Ground-state bootstrap of two coupled Kerr oscillators with two-photon driving

Bosonic modes a and b have, with no cut-off on the number of quanta,
  H = a†²a² − 3(a†² + a²) + 2b†²b² − 2b†b − 0.25(a†b + b†a).
Bound its lowest eigenvalue E₀ on both sides.

Bounds, including derived ones, are rounded outwards (lower ones down, upper ones up). Widths and growth factors come from the printed numbers, and keep two significant digits.

Means are taken in a ground state, averaged over (a, b) → (−a, −b) and complex conjugation, so they are real. The equations of motion are
  [a, H] = 2a†a² − 6a† − 0.25b
  [b, H] = 4b†b² − 0.25a − 2b
Stationarity, ⟨[O, H]⟩ = 0, gives
  O = a²: 4⟨a†a³⟩ + 2⟨a²⟩ − 12⟨a†a⟩ − 0.5⟨ab⟩ − 6 = 0
  O = a†b: −2⟨a†b†a²⟩ + 4⟨b†²ab⟩ − 0.25⟨a†a⟩ + 6⟨ab⟩ − 2⟨b†a⟩ + 0.25⟨b†b⟩ = 0
  O = ab: 2⟨a†a²b⟩ + 4⟨b†ab²⟩ − 0.25⟨a²⟩ − 2⟨ab⟩ − 6⟨b†a⟩ − 0.25⟨b²⟩ = 0
  O = b²: 8⟨b†b³⟩ − 0.5⟨ab⟩ = 0
No operator lowers the ground energy, so ⟨O†[H, O]⟩ ≥ 0:
  O = a: −2⟨a†²a²⟩ + 6⟨a²⟩ + 0.25⟨b†a⟩ ≥ 0
  O = a†: 2⟨a†²a²⟩ − 6⟨a²⟩ + 4⟨a†a⟩ − 0.25⟨b†a⟩ ≥ 0
  O = b: −4⟨b†²b²⟩ + 0.25⟨b†a⟩ + 2⟨b†b⟩ ≥ 0
  O = b†: 4⟨b†²b²⟩ − 0.25⟨b†a⟩ + 6⟨b†b⟩ − 2 ≥ 0
  O = a†a: 12⟨a²⟩ + 0.25⟨b†a⟩ ≥ 0
  O = a†b: 2⟨a†²b†a²b⟩ − 4⟨a†b†²ab²⟩ + 0.25⟨a†b†a²⟩ − 6⟨b†a²b⟩ + 6⟨a†b†ab⟩ − 0.25⟨b†²ab⟩ − 4⟨b†²b²⟩ + 0.25⟨b†a⟩ + 2⟨b†b⟩ ≥ 0

For a short certificate, H equals −11.5 + v†Gv, where the positive pivots of G's Gaussian elimination show that it is a sum of squares:
  v = (a², b†b, b†a, a†b, a†a, 1), G = [0.9853, 0, 0, 0, 0, −3; 0, 2, −0.168, 0.168, −0.0298, −2.0172; 0, −0.168, 0.0252, 0, 0.00368, 0.132; 0, 0.168, 0, 0.0344, −0.00368, −0.21032; 0, −0.0298, 0.00368, −0.00368, 0.0147, −0.01995; −3, −2.0172, 0.132, −0.21032, −0.01995, 11.5], pivots ≈ 0.99, 2.0, 0.011, 0.0023, 0.011, 0.053
So E₀ ≥ −11.5.

By themselves, squares O†O with O above degree 2 add nothing, since their leading terms can't cancel. They count in the rows that impose both ⟨O†O⟩ ≥ 0 and ⟨O†[H, O]⟩ ≥ 0. The table has the least and greatest ⟨H⟩ that the constraints allow, for all O up to a degree, from exactly checked semidefinite duals. The width between them is relative to 1.10, the best upper bound's gain over the best coherent state, whose energy is about −10.157.

constraints | free moments | lower | upper | width | seconds
squares only | 25 | −11.287 | none | — | 0.03
both, degree 2 | 35 | −11.287 | −4.763 | 5.9 | 0.1
both, degree 3 | 76 | −11.2651 | −11.223 | 0.038 | 0.7
both, degree 4 | 138 | −11.26042463 | −11.25983 | 5.4×10⁻⁴ | 5
both, degree 5 | 225 | −11.26042392 | −11.260413 | 9.9×10⁻⁶ | 65

A trial state with 30 oscillator states a mode gives E₀ ≤ −11.26042391. With constraints left out at degree 4, each bound's distance from the opposite end of the best interval, [−11.26042392, −11.26042391], grows by the factor in brackets:

restriction | lower | upper
O above degree 2 only annihilates | −11.274 (×19000) | −10.630 (×1100)
O above degree 2 has at most one creation operator | −11.26070 (×380) | −11.2581 (×3.9)
no O above degree 2 mixes modes | −11.2618 (×1900) | −11.242 (×31)
⟨O†[H, O]⟩ ≥ 0 only to degree 3, stationarity kept | −11.26042471 (×1.1) | −11.25983 (×1.0)
⟨O†O⟩ only to degree 3 | −11.26089 (×650) | −11.2591 (×2.2)

With ⟨H⟩ at most the trial state's energy, the constraints bound other means, beside uncertified values.

mean of | certified at degree 4 | an optimum with squares only
a†a | [3.05247, 3.05249] | 3.10
b†b | [1.03904, 1.03905] | 1.06
a†²a² | [9.22982, 9.22983] | 9.22
a†² + a² | [6.07507, 6.07508] | 6.07
a†b + b†a | [1.91117, 1.91118] | 2.08
a†b† + ab | [1.87175, 1.87176] | 1.93
a†b†ab | [3.15827, 3.15830] | 3.26

The best coherent state, rounded to a = 1.7 and b = 0.8, gives E₀ ≤ −10.128. On the Fock states |1, 1⟩, |2, 2⟩, |3, 1⟩, |5, 1⟩, |7, 1⟩,
  H = [−2, 0, −3√6, 0, 0; 0, 2, −0.25√6, 0, 0; −3√6, −0.25√6, 4, −6√5, 0; 0, 0, −6√5, 18, −3√42; 0, 0, 0, −3√42, 40],
and the vector (0.84, 0.05, 1, 0.63, 0.24) gives E₀ ≤ −10.70. The ratio ⟨a†²a²⟩/⟨a†a⟩² is in [0.9905, 0.9906], so the number distribution is narrower than Poisson's. The covariance of a†a and b†b is negative, in [−0.01342, −0.01333].